An electron in a nanocrystal of tetrahedral symmetry with 22 facets

In nm, the crystal is cut out by x ≤ 3, x + y − z ≤ 6 and 2x + y + z ≤ 8, with their images under permutations of x, y and z and changes of two signs. Bound the lowest eigenvalue λ of the continuum −∇² with hard walls, and the confinement energy 38.1λ/m meV for an effective mass of m = 0.13 electron masses.

Bounds are rounded outwards (lower ones down, upper ones up). Gaps, percentages and energies in meV come from the printed bounds.

facet | copies | corners | area | distance from (0, 0, 0) | copies×area/distance
x = 3 | 6 | (3, 1/2, −5/2), (3, 5/2, −1/2), (3, −1/2, 5/2), (3, −5/2, 1/2) | 12 | 3 | 24
x + y − z = 6 | 4 | (3, 1/2, −5/2), (14/5, 2/5, −14/5), (5/2, 1/2, −3), (1/2, 5/2, −3), (2/5, 14/5, −14/5), (1/2, 3, −5/2), (5/2, 3, −1/2), (14/5, 14/5, −2/5), (3, 5/2, −1/2) | 21√3/5 | 2√3 | 42/5
2x + y + z = 8 | 12 | (3, 5/2, −1/2), (14/5, 14/5, −2/5), (2, 2, 2), (14/5, −2/5, 14/5), (3, −1/2, 5/2) | 19√6/10 | 4√6/3 | 171/10

The volume is 72 + 168/5 + 304/5 = 832/5, and a ball of that volume has a lower level (Faber–Krahn), so λ ≥ 0.8477. A trial state that is constant on scaled copies of the surface gives λ ≤ π²Σ(area/distance)/(3×volume) ≈ π²×49.500/(3×166.40), at most 0.9787.

The section at height z or −z has the area S = 104/3 − 4z²/3 for 0 ≤ z ≤ 2/5, 100/3 + 20z/3 − 29z²/3 for 2/5 ≤ z ≤ 1/2, 106/3 − 4z/3 − 5z²/3 for 1/2 ≤ z ≤ 2, 14 + 20z − 7z² for 2 ≤ z ≤ 5/2, 92/3 + 20z/3 − 13z²/3 for 5/2 ≤ z ≤ 14/5 and 96 − 40z + 4z² for 14/5 ≤ z ≤ 3. By Faber–Krahn in the plane it costs at least V = (2.4048255…)²π/S, so the lowest level of −f″ + Vf is a lower bound. With each slab's least V, integrate −f″ + Vf = 0.837f downwards from f(3) = 0:

down to z | largest S | V ≥ | −f′/f
2.8 | 15.36 | 1.18 | 5.02
2.6 | 18.71 | 0.971 | 2.52
2.4 | 21.68 | 0.838 | 1.68
2.2 | 24.12 | 0.753 | 1.24
2 | 26.00 | 0.698 | 0.972
1.8 | 27.53 | 0.659 | 0.784
1.6 | 28.933 | 0.627 | 0.641
1.4 | 30.20 | 0.601 | 0.526
1.2 | 31.33 | 0.579 | 0.429
1 | 32.33 | 0.561 | 0.344
0.8 | 33.20 | 0.547 | 0.267
0.6 | 33.93 | 0.535 | 0.196
0.4 | 34.45 | 0.527 | 0.129
0.2 | 34.61 | 0.524 | 0.064
0 | 34.67 | 0.524 | 0.0014

With no node and f still growing at the middle, λ ≥ 0.837. Among states even under x ↔ y and x ↔ −y, Liu's Crouzeix–Raviart bound (14472 faces) puts the first two levels above 0.820 and 1.54. Given the second, Lehmann–Goerisch turns each Ritz upper bound into a lower one, here with polynomials on 110 tetrahedra:

degree | functions | lower | upper | gap/upper | time
2 | 122 | 0.857 | 0.907 | 5.5% | 30 ms
3 | 437 | 0.8840 | 0.8862 | 0.25% | 70 ms
4 | 1068 | 0.88503 | 0.88555 | 0.059% | 0.2 s
6 | 3718 | 0.885314 | 0.885377 | 0.0071% | 0.9 s

With 0.885314 ≤ λ ≤ 0.885377, the energy is 259.465 to 259.484 meV, of which Faber–Krahn proves 96% and the slices 95%. The lowest level that is odd under x ↔ y lies in [1.7941, 1.7968], by the same method, so it is 266.32 to 267.14 meV higher.